Critical couplings of the tail 1/r⁶ + 4/r⁷ outside a hard core in four dimensions, from Birman–Schwinger traces

In the continuum in four dimensions, H = −∇² − g v(r) (ħ = 1, mass ½), with v(r) = 1/r⁶ + 4/r⁷ outside a hard core at r = 1, where the wavefunction vanishes. Bound states with ℓ = 0 appear at couplings g₁ < g₂ < …. Bound the first two from the sums Tₙ = Σⱼ gⱼ⁻ⁿ, then repeat for ℓ = 1 and for ℓ = 2.

Bounds are rounded outwards (lower ones down, upper ones up). Percentages come from the printed numbers.

At zero energy the decaying radial function is f/r², with f″ − f′/r = −g v f and f(∞) = 1. It fits the core when the Jost function D(g) = f(1) vanishes. In f = Σ(−g)ⁿfₙ, with f₀ = 1, the step from v fₙ to fₙ₊₁ turns r^(−p) into r^(2−p)/((p − 2)p). With D = Σ(−g)ⁿdₙ:

v f₀ = 1/r⁶ + 4/r⁷
f₁ = 1/(24r⁴) + 4/(35r⁵)
d₁ = 1/24 + 4/35 = 131/840 ≈ 0.1559524
v f₁ = 1/(24r¹⁰) + 59/(210r¹¹) + 16/(35r¹²)
f₂ = 1/(1920r⁸) + 59/(20790r⁹) + 2/(525r¹⁰)
d₂ = 1/1920 + 59/20790 + 2/525 = 47689/6652800 ≈ 0.007168260
v f₂ = 1/(1920r¹⁴) + 1637/(332640r¹⁵) + 788/(51975r¹⁶) + 8/(525r¹⁷)
f₃ = 1/(322560r¹²) + 1637/(64864800r¹³) + 197/(2910600r¹⁴) + 8/(133875r¹⁵)
d₃ = 1/322560 + 1637/64864800 + 197/2910600 + 8/133875 ≈ 0.0001557782
d₄ ≈ 1.967261×10⁻⁶, d₅ ≈ 1.622337×10⁻⁸, d₆ ≈ 9.419023×10⁻¹¹

Decimals are shown rounded, and later steps use unrounded values. D is the determinant Π(1 − g/gⱼ) of a positive kernel, so T₁ = d₁, T₂ = d₁T₁ − 2d₂, and so on by Newton's identities:

T₂ = 17161/705600 − 47689/3326400 = 23249/2328480 ≈ 0.009984625
T₃ = 3045619/1955923200 − 6247259/5588352000 + 192390073/411675264000 ≈ 0.0009065534
T₄ ≈ 0.00014137916 − 0.00007157239 + 0.00002429398 − 7.86904×10⁻⁶ ≈ 0.00008623171
T₅ ≈ 8.279334×10⁻⁶, T₆ ≈ 7.965944×10⁻⁷

Positivity means Tₙ^(−1/n) < g₁ < Tₙ₋₁/Tₙ. By Bonferroni's inequalities, the first zero of D cut off at order n is a lower bound for odd n and an upper one for even n. A validated node count gives 10.386647 < g₁ < 10.386648, and brackets give each printed bound's relative error, from the middle of that interval.

n | Tₙ^(−1/n) | Tₙ₋₁/Tₙ | zero at order n
1 | 6.4 (38%) | none | 6.4 (38%)
2 | 10.00 (3.7%) | 15.7 (51%) | none
3 | 10.332 (0.53%) | 11.02 (6.1%) | 10.02 (3.5%)
4 | 10.3772 (0.091%) | 10.52 (1.3%) | 10.425 (0.37%)
5 | 10.3848 (0.018%) | 10.416 (0.28%) | 10.3843 (0.023%)
6 | 10.38629 (0.0034%) | 10.3935 (0.066%) | 10.38676 (0.0011%)

Four traces also define a 2×2 Ritz problem, (T₁ − gT₂)(T₃ − gT₄) = (T₂ − gT₃)², or g² − 112.2911g + 1064.727 = 0. Its roots G₁ ≈ 10.4553 and G₂ ≈ 101.84 give g₁ ≤ 10.456, 1.9 times closer than T₃/T₄, and g₂ ≤ 101.9. Taking G₂⁻⁴ ≈ 9.30×10⁻⁹ out of T₄ raises that trace's bound from 10.37727 to g₁ ≥ 10.37755, which removes 3.0% of its error. Taking G₁⁻² ≈ 0.0091480 out of T₂ gives g₂ ≥ 34.5, which is 19% below the node count's g₂ ≈ 42.789.

For ℓ = 1, the divisor is (p − 2)(p + 2):
v f₀ = 1/r⁶ + 4/r⁷
f₁ = 1/(32r⁴) + 4/(45r⁵)
d₁ = 1/32 + 4/45 = 173/1440 ≈ 0.1201389
v f₁ = 1/(32r¹⁰) + 77/(360r¹¹) + 16/(45r¹²)
f₂ = 1/(3072r⁸) + 77/(42120r⁹) + 4/(1575r¹⁰)
d₂ = 1/3072 + 77/42120 + 4/1575 = 885617/188697600 ≈ 0.004693314
d₃ ≈ 0.00009059959, d₄ ≈ 1.042225×10⁻⁶
T₂ = 29929/2073600 − 885617/94348800 = 63487/12579840 ≈ 0.005046726
T₃ ≈ 0.0006063080 − 0.0005638495 + 0.0002717988 ≈ 0.0003142573
T₄ ≈ 0.000037754521 − 0.000023685865 + 0.000010884534 − 4.168901×10⁻⁶ ≈ 0.00002078429
Then g² − 148.4983g + 2002.472 = 0, so 14.810 ≤ g₁ ≤ 15.00 and, from T₂, 40.7 ≤ g₂ ≤ 133.5.

For ℓ = 2, the divisor is (p − 2)(p + 4):
v f₀ = 1/r⁶ + 4/r⁷
f₁ = 1/(40r⁴) + 4/(55r⁵)
d₁ = 1/40 + 4/55 = 43/440 ≈ 0.09772727
v f₁ = 1/(40r¹⁰) + 19/(110r¹¹) + 16/(55r¹²)
f₂ = 1/(4480r⁸) + 19/(14850r⁹) + 1/(550r¹⁰)
d₂ = 1/4480 + 19/14850 + 1/550 = 22093/6652800 ≈ 0.003320857
d₃ ≈ 0.00005768776, d₄ ≈ 6.095846×10⁻⁷
T₂ = 1849/193600 − 22093/3326400 = 53219/18295200 ≈ 0.002908905
T₃ = 2288417/8049888000 − 949999/2927232000 + 3791797/21909888000 ≈ 0.0001328043
T₄ ≈ 0.000012978602 − 9.660059×10⁻⁶ + 5.637667×10⁻⁶ − 2.438338×10⁻⁶ ≈ 6.517872×10⁻⁶
Then g² − 189.4782g + 3414.400 = 0, so 19.792 ≤ g₁ ≤ 20.17 and, from T₂, 47.1 ≤ g₂ ≤ 170.

In these two cases node counts give g₁ ≈ 14.836 and 19.847, and g₂ ≈ 52.014 and 61.796, so g₂/g₁ goes from 4.12 to 3.51 and 3.11. Bargmann's 1/T₁ now falls short of g₁ by 44% and 48%, and T₂^(−1/2) by 5.1% and 6.6%. Since 20.17 < 34.5, the first ℓ = 2 level binds before the second ℓ = 0 level.